Blume–Capel model on the centred rectangular lattice, with J₁, J₂, h and D

The infinite centred rectangular lattice consists of the integer points (x, y) with x + y even, with metric R² = x² + 2y². Each site has a spin S = 0 or ±1, and H = Σ J SᵢSⱼ + Σ D Sᵢ² − Σ h Sᵢ, counting each pair once, with couplings labelled by symmetry class.

class | R² | example | pairs per site
1 | 3 | (0,0) to (1,1) | 2
2 | 4 | (0,0) to (2,0) | 1

Bound the ground-state energy per site, E₀, for (J₁, J₂, h, D) = (4, 2, 20, 1), (4, 4, 11, 6), (−5, 5, 2, 7), (3, 1, 8, 3), (6, 5, 1, 7), (3, 2, 3, 4) and (3, 2, 2, 4).

With spatial averages M = ⟨S⟩, Q = ⟨S²⟩ and C = ⟨SᵢSⱼ⟩, the energy per site is E = 2J₁C₁ + J₂C₂ − hM + DQ. An inequality that holds in every state of a small cluster can be averaged over all the cluster's symmetry images. That makes it a linear constraint on these moments in any configuration, periodic or not. Below, a, b, c, … are the values on a cluster's sites, in order, and brackets give the classes of their pairs. Each step adds a constraint that the last optimum violates, and minimizes E again. The steps were picked from a wider search, with the final certificate known.

For (4, 2, 20, 1), E = −20M + Q + 8C₁ + 2C₂. Term by term, E ≥ −30 at the moments (M, Q, C₁, C₂) = (1, 0, −1, −1).
On the site a (0,0), the integer N = a has ⟨N⟩ = M and ⟨N²⟩ = Q, so N(N−1) ≥ 0 gives L₁ = −M + Q ≥ 0. It was −1 at the last optimum; now linear programming gives E ≥ −29 at (1, 1, −1, −1).
On (0,0), (1,1) [in class 1], (a+b−1)(a+b−2) ≥ 0 gives L₂ = 1 − 3M + Q + C₁ ≥ 0. It was −2; now E ≥ −47/3 at (1/3, 1, −1, −1).
On the sites of L₂, (a+b)(a+b−1) ≥ 0 gives L₃ = −M + Q + C₁ ≥ 0. It was −1/3; now E ≥ −15 at (1/2, 1, −1/2, −1).
On (0,0), (2,0) [in class 2], (a+b−1)(a+b−2) ≥ 0 gives L₄ = 1 − 3M + Q + C₂ ≥ 0. It was −1/2; now E ≥ −14 at (1/2, 1, −1/2, −1/2).
On the sites of L₂, −a − b + ab ≥ −1 in all 3² states, so L₅ = 1 − 2M + C₁ ≥ 0. It was −1/2; now E ≥ −31/3 at (1/3, 1, −1/3, −1).
On the sites of L₄, −a − b + ab ≥ −1 in all 3² states, so L₆ = 1 − 2M + C₂ ≥ 0. It was −2/3; now E ≥ −19/2 at (1/2, 1/2, 0, 0).
On the triangle a (0,0), b (2,0), c (1,1) [ac, bc in class 1; ab in 2], (a+b+c−1)(a+b+c−2) ≥ 0 gives L₇ = 2 − 9M + 3Q + 4C₁ + 2C₂ ≥ 0. It was −1; now E ≥ −28/3 at (2/3, 2/3, 1/3, 1/3).
The certificate is E + 28/3 = (1/2)L₁ + (22/3)L₅ + (5/3)L₆ + (1/6)L₇, in which no term is negative. From above, a search of periodic cells suggests S = 0 where x ≡ 0 mod 3; otherwise S = +1 (3-site cell). Per cell SᵢSⱼ sums to 2 over 6 and 1 over 3 pairs, which matches the optimum, so E₀ = −28/3.
Relative to the ordering energy (a uniformly random configuration’s energy minus this one’s), 2/3 + 28/3 = 10, the gap went 207%, 197%, 63%, 57%, 47%, 10%, 1.7%, 0, and dropping one constraint reopens it to 22% (L₅), 4.7% (L₆) or 1.7% (L₇). Dropping just L₁ costs nothing. For general couplings the multipliers are (h + D − 4J₁ − 2J₂)/2 on L₁, (2h − 2J₁ − 4J₂ − 2D)/3 on L₅, (J₂ + h − 4J₁ − D)/3 on L₆ and (4J₁ + 2J₂ − h + D)/6 on L₇. Varying J₂ alone, the proof holds for 3/2 ≤ J₂ ≤ 5/2. Below 3/2 the structure is beaten by S = +1 everywhere, with moments (1, 1, 1, 1). Above 5/2 it is beaten by S = −1 where x ≡ 0 mod 3; otherwise S = +1 (3-site cell), with moments (1/3, 1, −1/3, −1/3).

For (4, 4, 11, 6), E = −11M + 6Q + 8C₁ + 4C₂. With L₁ to L₇, E ≥ −31/6 at (−1/6, 5/6, −1, −1).
On the sites of L₇, (a+b+c)(a+b+c−1) ≥ 0 gives L₈ = −3M + 3Q + 4C₁ + 2C₂ ≥ 0. It was −3; now E ≥ −5/3 at (1/3, 1/3, 0, 0).
The certificate is E + 5/3 = (5/6)L₇ + (7/6)L₈. Take S = −1 where x ≡ 0 mod 3; otherwise S = +1 (3-site cell). Per cell SᵢSⱼ sums to −2 over 6 and −1 over 3 pairs, and the moments are (1/3, 1, −1/3, −1/3), so E₀ = −5/3.
Relative to the ordering energy, 4 + 5/3 = 17/3, the gap went 62%, 0, and dropping one constraint reopens it to 15% (L₇) or 62% (L₈). The simpler choice of S = +1 where x ≡ 0 mod 2; otherwise S = 0 (2-site cell) has moments (1/2, 1/2, 0, 1/2), so the certificate's nonzero term is L₈ = 1, and it lies (7/6)·1 = 7/6 above the lower bound.

For (−5, 5, 2, 7), E = −2M + 7Q − 10C₁ + 5C₂. With L₁ to L₈, E ≥ −15 at (0, 0, 1, −1).
On the sites of L₂, (a−b)(a−b−1) ≥ 0 gives L₉ = Q − C₁ ≥ 0. It was −1; now E ≥ −8 at (0, 1, 1, −1).
On the sites of L₇, (a+b−c)(a+b−c−1) ≥ 0 gives L₁₀ = −M + 3Q − 4C₁ + 2C₂ ≥ 0. It was −3; now E ≥ −1 at (−1, 1, 1, 0).
On the sites of L₇, (a+b−c)(a+b−c+1) ≥ 0 gives L₁₁ = M + 3Q − 4C₁ + 2C₂ ≥ 0. It was −2; now E ≥ −1/2 at (0, 1, 1, 1/2).
On the sites of L₇, ab − ac − bc ≥ −1 in all 3³ states, so L₁₂ = 1 − 2C₁ + C₂ ≥ 0. It was −1/2; now E ≥ −1/3 at (0, 2/3, 2/3, 1/3).
The certificate is E + 1/3 = (13/6)L₁₀ + (1/6)L₁₁ + (1/3)L₁₂. Take S = −1 where x ≡ 0, 1 mod 6; S = +1 for 3, 4; otherwise S = 0 (6-site cell). Per cell SᵢSⱼ sums to 4 over 12 and −2 over 6 pairs, and the moments are (0, 2/3, 1/3, −1/3), so E₀ = −1/3.
Relative to the ordering energy, 14/3 + 1/3 = 5, the gap went 293%, 153%, 13%, 3.3%, 0, and dropping one constraint reopens it to 43% (L₁₀), 6.7% (L₁₁) or 3.3% (L₁₂). The simpler choice of S = +1 everywhere has moments (1, 1, 1, 1), so the certificate's nonzero term is L₁₁ = 2, and it lies (1/6)·2 = 1/3 above the lower bound.

For (3, 1, 8, 3), E = −8M + 3Q + 6C₁ + C₂. With L₁ to L₁₂, E ≥ −5/2 at (1/3, 2/3, −1/3, 1/6).
On the sites of L₇, −a − b − 2c + 2c² + ab + 2ac + 2bc ≥ −1 in all 3³ states, so L₁₃ = 1 − 4M + 2Q + 4C₁ + C₂ ≥ 0. It was −1/6; now E ≥ −19/8 at (3/8, 5/8, −1/4, 1/4).
On the sites of L₇, −3a − 3b − 5c + a² + b² + 3c² + 2ab + 4ac + 4bc ≥ −2 in all 3³ states, so L₁₄ = 2 − 11M + 5Q + 8C₁ + 2C₂ ≥ 0. It was −1/2; now E ≥ −9/4 at (1/4, 3/4, −1/2, 1/2).
The certificate is E + 9/4 = (3/4)L₃ + (5/4)L₅ + (1/2)L₁₃ + (1/4)L₁₄. Take S = −1 at (0,0); S = 0 at (0,2); otherwise S = +1, with periods (2,2), (2,−2) (4-site cell). Per cell SᵢSⱼ sums to −4 over 8 and 2 over 4 pairs, which matches the optimum, so E₀ = −9/4.
Relative to the ordering energy, 2 + 9/4 = 17/4, the gap went 5.9%, 2.9%, 0, and dropping one constraint reopens it to 3.5% (L₃), 9.8% (L₅), 5.9% (L₁₃) or 2.9% (L₁₄). As Q = 3/4 + (3/4)L₃ − (3/4)L₅ − (1/2)L₁₃ + (1/4)L₁₄, any configuration within ε of E₀ has 3/4 − ε ≤ Q ≤ 3/4 + ε.

For (6, 5, 1, 7), E = −M + 7Q + 12C₁ + 5C₂. With L₁ to L₁₄, E ≥ −9 at (−1, 1, −1, −1).
On the sites of L₄, (a+b)(a+b+1) ≥ 0 gives L₁₅ = M + Q + C₂ ≥ 0. It was −1; now E ≥ −7 at (−3/4, 1/4, −1, 1/2).
On the sites of L₇, (a+b+c)(a+b+c+1) ≥ 0 gives L₁₆ = 3M + 3Q + 4C₁ + 2C₂ ≥ 0. It was −9/2; now E ≥ −2 at (0, 1, −3/4, 0).
On the sites of L₇, a² + b² + 2c² + 2ab + 3ac + 3bc ≥ 0 in all 3³ states, so L₁₇ = 2Q + 3C₁ + C₂ ≥ 0. It was −1/4; now E ≥ −3/2 at (0, 1, −1/2, −1/2).
On the sites of L₇, ab + ac + bc ≥ −1 in all 3³ states, so L₁₈ = 1 + 2C₁ + C₂ ≥ 0. It was −1/2; now E ≥ −1 at (0, 2/3, −1/3, −1/3).
The certificate is E + 1 = (2/3)L₈ + (1/3)L₁₆ + 2L₁₇ + L₁₈. Take S = −1 where x ≡ 0 mod 3; S = +1 for 1; otherwise S = 0 (3-site cell). Per cell SᵢSⱼ sums to −2 over 6 and −1 over 3 pairs, which matches the optimum, so E₀ = −1.
Relative to the ordering energy, 14/3 + 1 = 17/3, the gap went 141%, 106%, 18%, 8.8%, 0, and dropping one constraint reopens it to 7.6% (L₈), 2.0% (L₁₆), 12% (L₁₇) or 8.8% (L₁₈). As M = −(1/6)L₈ + (1/6)L₁₆, any configuration within ε of E₀ has −(1/4)ε ≤ M ≤ (1/2)ε.

For (3, 2, 3, 4), E = −3M + 4Q + 6C₁ + 2C₂. With L₁ to L₁₈, E ≥ −3/8 at (1/8, 5/8, −1/2, 1/4).
On a (−2,0), b (0,0), c (2,0), d (−1,1), e (1,1), add these lines, whose means follow the arrows:
  −(a + c) − 2(b + d + e) → −8M
  4(b² + d² + e²) + a² + c² → 14Q
  6(bd + be) + 4(ad + ce) → 20C₁
  2(ab + bc + de) → 6C₂
Over 3⁵ states the least sum is 0, so L₁₉ = −4M + 7Q + 10C₁ + 3C₂ ≥ 0. It was −3/8; now E ≥ −5/21 at (1/7, 17/21, −11/21, 1/21).
On the sites of L₁₉, add:
  −(a + c) − 2(b + d + e) → −8M
  2(b² + d² + e²) → 6Q
  4(bd + be) + 2(ad + ce) → 12C₁
  2de + ab + bc → 4C₂
Over 3⁵ states the least sum is −2, so L₂₀ = 1 − 4M + 3Q + 6C₁ + 2C₂ ≥ 0. It was −4/21; now E ≥ −1/5 at (1/5, 3/5, −2/5, 1/5).
The certificate is E + 1/5 = (1/5)L₈ + (2/5)L₁₉ + (1/5)L₂₀. Take S = −1 where x ≡ 0 mod 5; S = +1 for 1, 4; otherwise S = 0 (5-site cell). Per cell SᵢSⱼ sums to −4 over 10 and 1 over 5 pairs, which matches the optimum, so E₀ = −1/5.
Relative to the ordering energy, 8/3 + 1/5 = 43/15, the gap went 6.1%, 1.3%, 0, and dropping one constraint reopens it to 4.7% (L₈), 4.7% (L₁₉) or 1.3% (L₂₀). For general couplings the multipliers are (2h + 2D − 2J₁ − 4J₂)/3 on L₃, (4J₂ + h + 2D − 6J₁)/5 on L₈, (4J₁ − J₂ − 4h + 2D)/15 on L₁₉ and (4J₁ − J₂ + h − 3D)/5 on L₂₀. Varying h alone, the proof holds for 3 ≤ h ≤ 9/2.

For (3, 2, 2, 4), E = −2M + 4Q + 6C₁ + 2C₂. With L₁ to L₂₀, E ≥ −2/15 at (1/15, 11/15, −7/15, −1/15).
On a (−4,0), b (−2,0), c (0,0), d (2,0), e (4,0), f (−3,1), g (−1,1), k (1,1), l (3,1), add:
  −(a + e) − 2(b + c + d + f + g + k + l) → −16M
  4(b² + c² + d² + f² + g² + k² + l²) + a² + e² → 30Q
  6(bf + bg + cg + ck + dk + dl) + 4(af + el) → 44C₁
  2(ab + bc + cd + de + fg + gk + kl) → 14C₂
Over 3⁹ states the least sum is 0, so L₂₁ = −8M + 15Q + 22C₁ + 7C₂ ≥ 0. It was −4/15; now E ≥ −2/27 at (1/27, 19/27, −11/27, −5/27).
The certificate is E + 2/27 = (2/27)L₈ + (2/9)L₁₇ + (2/27)L₁₈ + (2/9)L₂₁. Take S = −1 where x ≡ 0 mod 2; otherwise S = +1 (2-site cell). Per cell SᵢSⱼ sums to −4 over 4 and 2 over 2 pairs, and the moments are (0, 1, −1, 1), so −2/27 ≤ E₀ ≤ 0. The gap, (2/27)·1 = 2/27, comes from L₈ = 1. The search did not close it.
Relative to the ordering energy, 8/3, the gap went 5.0%, 2.8%, and dropping one constraint widens it to 3.8% (L₈), 3.1% (L₁₇), 3.3% (L₁₈) or 5.0% (L₂₁). The simpler choice of S = +1 everywhere has moments (1, 1, 1, 1), so the certificate's nonzero terms are L₈ = 6, L₁₇ = 6, L₁₈ = 4 and L₂₁ = 36, and it lies (2/27)·6 + (2/9)·6 + (2/27)·4 + (2/9)·36 = 272/27 above the lower bound.

The searches whose results were kept took 0.5 s.